Cutting the cation of pentacene into fragments: lower bounds in the Hubbard model

The neutral parent is C₂₂H₁₄, with the SMILES c1ccc2cc3cc4cc5ccccc5cc4cc3cc2c1. Its 22 carbons, numbered in that order, have one π orbital each, and the 26 bonds are 1–2–…–22, 1–22, 4–21, 6–19, 8–17 and 10–15. The Hamiltonian is H = −t Σ hᵢⱼ + U Σ nᵢ↑nᵢ↓, where hᵢⱼ = Σσ (c†ᵢσ cⱼσ + h.c.) hops along a bond. Here t = 1 and U = 8, so energies are in units of t.

We bound E₀, the lowest energy of this finite lattice model with 21 π electrons, using interacting pieces of at most six atoms.

Bounds are rounded outwards (lower ones down, upper ones up, after a tiny safety margin that can shift even round values). Gaps and percentages come from the printed numbers.

From above, the best determinant found gives −7.350 and a matrix-product state of bond dimension 300 gives E₀ ≤ −9.993, with a hopping energy of −16.9. For a lower bound, put xᵢ = nᵢ − 1 and qᵢ = xᵢ²/2. Since Σxᵢ = −1, the on-site terms equal 8Σqᵢ − 4, and any multiple μ(Σxᵢ + 1) can be subtracted. If H is cut into pieces, E₀ is at least the sum of their lowest eigenvalues, each taken over all electron numbers N and spins S (Anderson's bound).

Start with the stars (an atom and its neighbours). Each term is shared equally among those of the 22 pieces that contain it. Here μ = −2.4, which leaves a constant of −1.6. Like pieces share a row.

piece | how many | N, S | energy ≥
−0.5(h₁₂ + h₂₃) + (8/3)(q₁ + q₂ + q₃) + 0.8(x₁ + x₂ + x₃) | 4 | 3, 1/2 | −0.499
−0.5(h₁,₂₂ + h₂₁,₂₂) + (8/3)(q₁ + q₂₂) + 2q₂₁ + 0.8(x₁ + x₂₂) + 0.6x₂₁ | 4 | 3, 1/2 | −0.530
−0.5(h₃₄ + h₄₅ + h₄,₂₁) + (8/3)(q₃ + q₅) + 2(q₄ + q₂₁) + 0.8(x₃ + x₅) + 0.6(x₄ + x₂₁) | 8 | 4, 1 | −0.757
−0.5(h₄₅ + h₅₆) + 2(q₄ + q₆) + (8/3)q₅ + 0.6(x₄ + x₆) + 0.8x₅ | 6 | 3, 1/2 | −0.560

So E₀ ≥ −1.6 − 4×0.499 − 4×0.530 − 8×0.757 − 6×0.560 = −15.132. The pieces' ground states disagree: ⟨h₃₄⟩ is 0.81 in {3, 4, 5, 21} but 1.03 in {2, 3, 4} (the symmetry-averaged trial state has 0.58), and ⟨q₄⟩ is 0.049 in {4, 5, 6} but 0.109 in {3, 4, 5, 21} (the trial state has 0.072). Moving a little of a term to the piece where it contributes the higher energy raises the sum.

The next table tunes the shares, then adds a free-electron piece that spans the whole graph (its minimum is −Σ|one-electron levels|), and then lets overlapping pieces trade terms Sᵢ·Sⱼ, xᵢxⱼ and longer hops that cancel in the sum. Each entry has its own tuned μ.

pieces | how many | atoms in each | equal | tuned | free piece | trades | gap/hopping energy | seconds
bonds | 26 | 2 | −24.84 | −24.72 | −22.26 | −22.26 | 73% | 1.5
stars | 22 | 3–4 | −15.01 | −13.27 | −13.27 | −13.17 | 19% | 2.6
connected triples | 38 | 3 | −16.69 | −15.38 | −15.38 | −15.36 | 32% | 4.9
hexagons | 5 | 6 | −12.60 | −12.51 | −12.51 | −12.51 | 15% | 14
connected sets of four | 62 | 4 | −15.89 | −12.92 | −12.92 | −12.63 | 16% | 24
bonds with all their neighbours | 26 | 4–6 | −14.28 | −12.23 | −12.23 | −12.00 | 12% | 38

For the bonds with all their neighbours, the three steps remove 48%, 0% and 5% of the equal shares' gap.

Here is a whole certificate on the bonds with all their neighbours, with the shares from the column “tuned” rounded. Here μ = −2.1, which leaves a constant of −1.9. Copies are images under the symmetries of H. A piece's slack is its mean in the symmetry-averaged trial state less its bound.

piece | copies | N, S | energy ≥ | slack
0.01(q₂ + q₃) | 4 | 2, 0 or 2, 1 | −0.001 | 0.002
−h₁₂ − 0.6(h₁,₂₂ + h₂₃) + 6.94(q₁ + q₂) + 1.79(q₃ + q₂₂) + 1.65(x₁ + x₂) + 0.79(x₃ + x₂₂) | 2 | 3, 1/2 | −0.903 | 0.135
−0.4h₁,₂₂ − 0.31h₄,₂₁ − 0.45h₂₀,₂₁ − 0.76h₂₁,₂₂ + 1.05q₁ + 0.53q₄ + 1.51q₂₀ + 4.43q₂₁ + 5.43q₂₂ + 0.45x₁ + 0.16x₄ + 0.5x₂₀ + 1.07x₂₁ + 1.05x₂₂ | 4 | 5, 1/2 | −0.752 | 0.163
−0.05h₃₄ − 0.09h₄₅ − 0.03h₄,₂₁ − 0.04h₅₆ + 0.13q₃ + 0.49q₄ + 0.6q₅ + 0.05(q₆ + q₂₁) + 0.04x₃ + 0.11x₄ + 0.12x₅ + 0.03x₆ + 0.02x₂₁ | 4 | 4, 0 | −0.091 | 0.026
−0.19(h₃₄ + h₂₁,₂₂) − 0.22(h₄₅ + h₂₀,₂₁) − 0.32h₄,₂₁ + 0.64(q₃ + q₂₂) + 2.13(q₄ + q₂₁) + 0.77(q₅ + q₂₀) + 0.22(x₃ + x₂₂) + 0.55(x₄ + x₂₁) + 0.27(x₅ + x₂₀) | 2 | 5, 1/2 | −0.442 | 0.101
−0.24h₄₅ − 0.51h₅₆ − 0.3h₆₇ − 0.19h₆,₁₉ + 0.37q₄ + 3.57q₅ + 2.91q₆ + 0.98q₇ + 0.29q₁₉ + 0.19x₄ + 0.7x₅ + 0.71x₆ + 0.31x₇ + 0.08x₁₉ | 4 | 4, 0 | −0.500 | 0.128
−0.16h₅₆ − 0.27h₆₇ − 0.1h₆,₁₉ − 0.13h₇₈ + 0.49q₅ + 1.53q₆ + 1.93q₇ + 0.18q₈ + 0.15q₁₉ + 0.15x₅ + 0.37(x₆ + x₇) + 0.09x₈ + 0.04x₁₉ | 4 | 5, 1/2 | −0.268 | 0.072
−0.29(h₅₆ + h₁₉,₂₀) − 0.3(h₆₇ + h₁₈,₁₉) − 0.42h₆,₁₉ + 1.06(q₅ + q₂₀) + 2.89(q₆ + q₁₉) + 1.09(q₇ + q₁₈) + 0.36(x₅ + x₂₀) + 0.78(x₆ + x₁₉) + 0.37(x₇ + x₁₈) | 2 | 5, 1/2 | −0.623 | 0.129

So E₀ ≥ −1.9 − 4×0.001 − 2×0.903 − 4×0.752 − 4×0.091 − 2×0.442 − 4×0.500 − 4×0.268 − 2×0.623 = −12.284. The slacks of all copies add up to 2.294, which is this certificate's gap up to rounding, and 28% of that lies in the piece on {1, 4, 20, 21, 22} and its images. The best entry in the table of all the cuts gives −12.00 ≤ E₀ ≤ −9.993.